Three protons and four neutrons in the 0h11/2 shell with J = 0 and J = 11 pairing: bounds on the lowest I = 35/2, T = 1/2 level

Three protons and four neutrons occupy one j = 11/2 orbit, a finite basis of 24 states. In MeV,
H = −n₀ − 0.5 n₁₁,
where n_J counts the pairs of angular momentum J = 0, …, 11 (isospin 1 for even J, 0 for odd). Bound E, the lowest of the 74 levels with total spin I = 35/2 and isospin T = 1/2.

Bounds are rounded outwards (lower ones down, upper ones up), and the certificate's collected terms down. Gaps and percentages come from the printed numbers.

⟨H⟩ depends only on the mean n_J ≥ 0, so minimizing it under any conditions that every state obeys bounds E from below. There are 7·6/2 = 21 pairs, so E ≥ 21·(−1) = −21. Written as a sum over pairs, T² fixes Y = n₀ + n₂ + n₄ + n₆ + n₈ + n₁₀ at T(T + 1)/2 + 3·7·5/8 = 27/2. Likewise I² fixes X = 2 n₁ + 6 n₂ + 12 n₃ + 20 n₄ + 30 n₅ + 42 n₆ + 56 n₇ + 72 n₈ + 90 n₉ + 110 n₁₀ + 132 n₁₁ at I(I + 1) + 7·5·j(j + 1) = 1295/4 + 5005/4 = 1575. These sum rules give −11.94, at n₀ = 90/11, n₁₀ = 117/22 and n₁₁ = 15/2.

The square of the rank-k multipole operator (k = 2, …, 11) can't be negative. Recoupled into pairs, it is G_k = 7 + 2 Σ R_k(J) n_J ≥ 0, with R_k(J) = −12(−1)^J{11/2 11/2 J; 11/2 11/2 k} (a 6j symbol). The isovector one (k ≥ 1) is G′_k = 21 + 2 (Σ_(J even) − 3 Σ_(J odd)) R_k(J) n_J ≥ 0. The SO(5) quasi-spin Casimir gives n₀ = [(7 − v)(23 − v)/4 + t(t + 1) − 3/4]/12 at seniority v and reduced isospin t. State counting allows (v, t) = (5, 3/2), (5, 1/2) and (7, 1/2), with n₀ = 1, 3/4 and 0, so n₀ ≤ 1.

Of these 22 inequalities the minimum violates nine. Each step imposes the violated one that raises the bound most. Only the closest runners-up are named, and bounds come from the unrounded minima.
1. Imposing n₀ ≤ 1 gives E ≥ −4.75, at n₀ = 1, n₆ = 21/2, n₈ = 2 and n₁₁ = 15/2. In its place, G₁₁ (which was −9.4) would give −8.05, G₇ (which was −9.9) would give −8.57 and G₉ (which was −9.4) would give −8.64.
2. G′₁ = 21 − (286 n₀ − 834 n₁ + 262 n₂ − 714 n₃ + 206 n₄ − 498 n₅ + 118 n₆ − 186 n₇ − 2 n₈ + 222 n₉ − 154 n₁₀ + 726 n₁₁)/143 is −27.7 there. Imposing G′₁ ≥ 0 gives E ≥ −3.80, at n₀ = 1, n₁ ≈ 1.905, n₂ ≈ 5.215, n₁₀ ≈ 7.285 and n₁₁ ≈ 5.595. In its place, G₅ (which was −0.34) would give no gain, G₉ (which was −3.5) would give no gain and G′₂ (which was −12) would give no gain.
3. G′₂ = 21 + (10010 n₀ − 27510 n₁ + 7562 n₂ − 15990 n₃ + 2690 n₄ + 210 n₅ − 2590 n₆ + 13314 n₇ − 5110 n₈ + 12090 n₉ − 550 n₁₀ − 18150 n₁₁)/5005 is −0.68 there. Imposing G′₂ ≥ 0 gives E ≥ −3.79, at n₀ = 1, n₁ ≈ 1.61, n₂ ≈ 5.21, n₃ ≈ 0.316, n₁₀ ≈ 7.29 and n₁₁ ≈ 5.57. In its place, G₃ (which was −5.9) would give no gain.
4. G₃ = 7 − (6006 n₀ + 4998 n₁ + 3198 n₂ + 1006 n₃ − 1058 n₄ − 2450 n₅ − 2730 n₆ − 1722 n₇ + 294 n₈ + 2358 n₉ + 2574 n₁₀ − 2178 n₁₁)/3003 is −5.5 there. Imposing G₃ ≥ 0 gives E ≥ −3.75, at n₀ = 1, n₁ ≈ 0.612, n₂ ≈ 2.53, n₃ ≈ 1.40, n₄ ≈ 3.10, n₁₀ ≈ 6.87 and n₁₁ ≈ 5.49. In its place, G₅ (which was −0.56) would give −3.79.
Now all 22 hold. For a certificate, subtract the conditions with rounded multipliers, collect terms, and give all 21 pairs the lowest coefficient:
H ≥ H − 0.9985 (1 − n₀) − 0.03918 G′₁ − 0.01383 G′₂ − 0.00752 G₃ − 0.2024 (Y − 27/2) + 0.0008954 (X − 1575)
≥ −0.8423 − 0.1382 n₀ − 0.1382 n₁ − 0.1382 n₂ − 0.1382 n₃ − 0.1382 n₄ − 0.1163 n₅ − 0.1322 n₆ − 0.0420 n₇ − 0.1237 n₈ + 0.1139 n₉ − 0.1382 n₁₀ − 0.1382 n₁₁
≥ −0.8423 − 21·0.1382 ≥ −3.75.
Leaving out one group at a time, the linear program falls to −5.62 without seniority, to −4.75 without the G′_k and to −3.79 without the odd-rank G_k, and can spare the even-rank G_k.

Trial states in this sector bound E from above. One of greatest G₂, with n_J ≈ 0.53, 0.46, 1.67, 0.54, 1.78, 0.61, 1.97, 0.66, 2.35, 1.09, 5.19, 4.13, gives E ≤ −2.59. The best I = 35/2, T = 1/2 vector in 510 determinants (40 ms), with n_J ≈ 0.87, 0.40, 1.55, 0.53, 1.20, 0.62, 1.92, 0.86, 2.94, 1.19, 5.02, 3.91, gives E ≤ −2.82. The best vector's excess of 0.93 MeV over −3.75 comes from the certificate's terms (multiplier times value in the unrounded state), led by 0.2521·1.19 for n₉ (32%), 0.03918·5.09 for G′₁ (21%), 0.9985·0.130 for (1 − n₀) (14%), 0.01383·8.33 for G′₂ (12%) and 0.0962·0.862 for n₇ (9%). The other 12% is rounding and smaller terms.

For O of the form a†a†a† (T1) or a†a†a (T2), the three-body terms of O†O + OO† ≥ 0 cancel, which leaves 61 matrix conditions on the n_J, of size ≤ 12. Step 4 violates 14, above all T2 at rank 7/2 and isospin 1/2. That one implies 6 n₀ − 3 n₁ + 11 n₂ + 4 n₃ + 18 n₄ + 10 n₅ + 22 n₆ + 17 n₇ + 16 n₈ + 87 n₉ − 16 n₁₀ − 18 n₁₁ ≥ 0, where step 4 has −115, and this cut alone gives −3.61. With all 61, a minimum (uncertified) has n_J ≈ 1.00, 0.52, 1.55, 0.80, 2.89, 0.62, 1.04, 0.13, 0.66, 0.88, 6.36, 4.55.
conditions | E ≥ | gap | time
sum rules | −11.94 | 604% | <1 ms
linear program | −3.75 | 62% | 4 ms
+ T1 | −3.75 | 62% | 50 ms
+ T2 | −3.28 | 30% | 0.2 s
Gaps to the upper bound are shares of the 1.51 MeV of binding below −1.31, the mean energy of all T = 1/2 states. So −3.28 ≤ E ≤ −2.82 MeV, with the lower bound from the T2 row, whose own certificate isn't printed.

For 7 nucleons and I = 35/2, each isospin has its own value of Y, and so its own two lower bounds and upper bound:
T | levels | linear program | + T1, T2 | E ≤
1/2 | 74 | −3.75 | −3.28 | −2.82
3/2 | 50 | −3.57 | −3.17 | −2.17
5/2 | 10 | −2.48 | −2.24 | −1.52
7/2 | 1 | −0.17 | −0.17 | −0.16
The best trial state has T = 1/2, but these figures don't exclude T = 3/2 as the lowest.